Forces and potentials from energy bounds for ¹A₁′, ³E′ and ¹E′ in two electrons on four charges 5/4 (centred triangle, R = 1.5 bohr)

Two electrons move in the continuum around fixed point charges: X(2), X(3) and X(4) form an equilateral triangle, at a distance R from X(1) at its centre, where R = 1.5. In atomic units Ĥ = h₁ + h₂ + 1/r₁₂, with h = −∇²/2 − (5/4)/r_X(1) − (5/4)/r_X(2) − (5/4)/r_X(3) − (5/4)/r_X(4). Energies omit the Coulomb energy among the centres, 3·(25/16)/1.5 + 3·(25/16)/2.598 ≈ 4.929. The point group is D3h, with X(1) at (0, 0, 0), X(2) at (1.50, 0, 0), X(3) at (−0.75, 1.30, 0) and X(4) at (−0.75, −1.30, 0). In each of the sectors ¹A₁′ (totally symmetric), ³E′ (transforming like x) and ¹E′, the levels are E₀ ≤ E₁ ≤ …, with each multiplet counted once. What does an enclosure of E₀ prove about the exact state?

Bounds are rounded outwards (lower ones and ρ down, upper ones up), and the factor 2λ + 2c − s is rounded up. Relative widths come from the printed numbers.

Certified lower bounds on the levels of h include −3.2633 (1a₁′), −2.3797 (1e′), −1.7667 (2a₁′), −1.4033 (2e′) and −1.0926 (3e′). Their sums bound the levels of Ĥ, as the repulsion is positive. Bazley's projection, 1/r₁₂ ≥ (Q r₁₂ Q)⁻¹ with Q spanned by the pairs of 38 orbitals, restores part of it:

sector | some low configurations without repulsion | Bazley's E₀ ≥ | Bazley's E₁ ≥
¹A₁′ | (1a₁′)² −6.5266, 1a₁′ 2a₁′ −5.0300, (1e′)² −4.7594 | −5.7671 | −4.4371
³E′ | 1a₁′ 1e′ −5.6430, 1a₁′ 2e′ −4.6666, 1a₁′ 3e′ −4.3559 | −5.1451 | −4.2388
¹E′ | 1a₁′ 1e′ −5.6430, (1e′)² −4.7594, 1a₁′ 2e′ −4.6666 | −4.9858 | −4.2952

A normalized ψ of K correlated Gaussians has λ = ⟨Ĥ⟩ and r = (Ĥ − λ)ψ. Even with half its kinetic energy, h is certified to stay above −4.2. So with T the electrons' kinetic energy and any s > 0, Ĥ + c ≥ (T + s)/2 for c = 8.4 + s/2. Given ρ ≤ E₁ and μ ≥ ⟨r|(Ĥ + c)⁻¹|r⟩, the weighted Temple inequality bounds λ − E₀ by ε = μ(ρ + c)/(ρ − λ). Where Bazley's bound on E₀ is closer, ε is the distance to that. The part χ of ψ orthogonal to the exact state lies above ρ and has ⟨χ|Ĥ − E₀|χ⟩ ≤ ε, so ‖χ‖² ≤ b = ε/(ρ − λ) and ⟨χ|T|χ⟩ ≤ τ = 2ε + (2λ + 2c − s)b. By hydrogen's inequality ⟨χ|1/r|χ⟩ ≤ ‖χ‖‖∇χ‖, its 1/r₁₂ is at most √(bτ), and its Σ1/r over both electrons twice that. For an operator A ≥ 0, √⟨A⟩ obeys the triangle inequality, so the exact mean lies between the two values (√⟨ψ|A|ψ⟩ ± √⟨χ|A|χ⟩)², once the larger is divided by 1 − b. Each step is rounded outwards, with μ covering the rounding of λ, and each ± has one more unit in its last digit for the rounding of the root before it. Each Σ1/r is averaged over equivalent centres.

¹A₁′ has ρ = −4.438, s = 2 and c = 9.4. Some smaller bases give:

K | λ | μ | ε | b | τ | √(T in ψ) ± √τ | exact T
32 | −5.73530 | 0.000478 | 0.00183 | 0.00142 | 0.0113 | 1.349 ± 0.108 | [1.54, 2.13]
64 | −5.735479 | 3.90×10⁻⁵ | 0.000150 | 0.000116 | 0.000919 | 1.3489 ± 0.0305 | [1.73, 1.91]
128 | −5.7354922 | 3.89×10⁻⁶ | 0.0000149 | 1.15×10⁻⁵ | 9.11×10⁻⁵ | 1.34888 ± 0.00956 | [1.793, 1.846]

At K = 256 (120 s), λ = −5.73549350 and μ = 4.63×10⁻⁷. Rounding up, ε = 0.00000178, b = 0.00000178/1.29749350 = 1.38×10⁻⁶, τ = 2·0.00000178 + 5.33·1.38×10⁻⁶ = 1.10×10⁻⁵ and √(bτ) = 3.90×10⁻⁶.

A | mean in ψ | its root ± √(bound in χ) | exact mean | relative width
T | 1.819487 | 1.34888 ± 0.00333 | [1.810, 1.829] | 1.0%
1/r₁₂ | 0.703475 | 0.83873 ± 0.00199 | [0.7001, 0.7069] | 0.97%
Σ1/r_X(1) | 2.388509 | 1.54548 ± 0.00281 | [2.379, 2.398] | 0.80%
Σ1/r_X(2) | 1.406085 | 1.18578 ± 0.00281 | [1.399, 1.413] | 1.0%

³E′ has ρ = −4.239, s = 2 and c = 9.4. Some smaller bases give:

K | λ | μ | ε | b | τ | √(T in ψ) ± √τ | exact T
32 | −5.13734 | 0.000854 | 0.00491 | 0.00547 | 0.0456 | 1.501 ± 0.215 | [1.6, 3.0]
64 | −5.137662 | 0.000109 | 0.000626 | 0.000697 | 0.00581 | 1.5011 ± 0.0764 | [2.02, 2.50]
128 | −5.1376981 | 1.34×10⁻⁵ | 0.0000770 | 8.57×10⁻⁵ | 0.000714 | 1.5011 ± 0.0269 | [2.17, 2.34]

At K = 256 (130 s), λ = −5.1377025 and μ = 2.13×10⁻⁶. Rounding up, ε = 0.0000123, b = 0.0000123/0.8987025 = 1.37×10⁻⁵, τ = 2·0.0000123 + 6.53·1.37×10⁻⁵ = 0.000115 and √(bτ) = 3.97×10⁻⁵.

A | mean in ψ | its root ± √(bound in χ) | exact mean | relative width
T | 2.25322 | 1.5011 ± 0.0109 | [2.220, 2.287] | 3.0%
1/r₁₂ | 0.483776 | 0.69554 ± 0.00632 | [0.475, 0.493] | 3.7%
Σ1/r_X(1) | 1.926995 | 1.38816 ± 0.00893 | [1.902, 1.952] | 2.6%
Σ1/r_X(2) | 1.457587 | 1.20731 ± 0.00893 | [1.436, 1.480] | 3.0%

¹E′ has ρ = −4.296, s = 2 and c = 9.4. Some smaller bases give:

K | λ | μ | ε | b | τ | √(T in ψ) ± √τ | exact T
16 | −4.9538 | 0.0119 | 0.0320 | 0.0487 | 0.401 | 1.504 ± 0.635 | [0.7, 4.9]
32 | −4.9585 | 0.00186 | 0.0144 | 0.0218 | 0.180 | 1.506 ± 0.426 | [1.1, 3.9]
64 | −4.95918 | 0.000210 | 0.00162 | 0.00245 | 0.0202 | 1.506 ± 0.144 | [1.85, 2.73]

At K = 128 (37 s), λ = −4.959262 and μ = 2.23×10⁻⁵. Rounding up, ε = 0.000172, b = 0.000172/0.663262 = 0.000260, τ = 2·0.000172 + 6.89·0.000260 = 0.00214 and √(bτ) = 0.000746.

A | mean in ψ | its root ± √(bound in χ) | exact mean | relative width
T | 2.26769 | 1.5059 ± 0.0464 | [2.13, 2.42] | 13%
1/r₁₂ | 0.60305 | 0.7766 ± 0.0275 | [0.561, 0.647] | 14%
Σ1/r_X(1) | 1.96940 | 1.4034 ± 0.0388 | [1.86, 2.09] | 12%
Σ1/r_X(2) | 1.43153 | 1.1965 ± 0.0388 | [1.34, 1.53] | 13%

The total energy E is E₀ ∈ [λ − ε, λ] plus the centres' own [4.9292, 4.9293]. The virial theorem gives the force on a uniform stretch, −R dE/dR = E + ⟨T⟩:

state | E | E + ⟨T⟩ | dE/dR | the frame tends to
¹A₁′ | [−0.8063, −0.8061] | [1.0037, 1.0229] | [−0.682, −0.669] | expand
³E′ | [−0.2086, −0.2084] | [2.0114, 2.0786] | [−1.386, −1.340] | expand
¹E′ | [−0.0303, −0.0299] | [2.0997, 2.3901] | [−1.60, −1.39] | expand

The exact means are ordered (with chains of overlapping ones in braces) as follows.
T: ¹A₁′ < {¹E′, ³E′}
1/r₁₂: ³E′ < ¹E′ < ¹A₁′
Σ1/r_X(1): {¹E′, ³E′} < ¹A₁′
Σ1/r_X(2): {¹E′, ¹A₁′, ³E′}, where ¹A₁′ lies below ³E′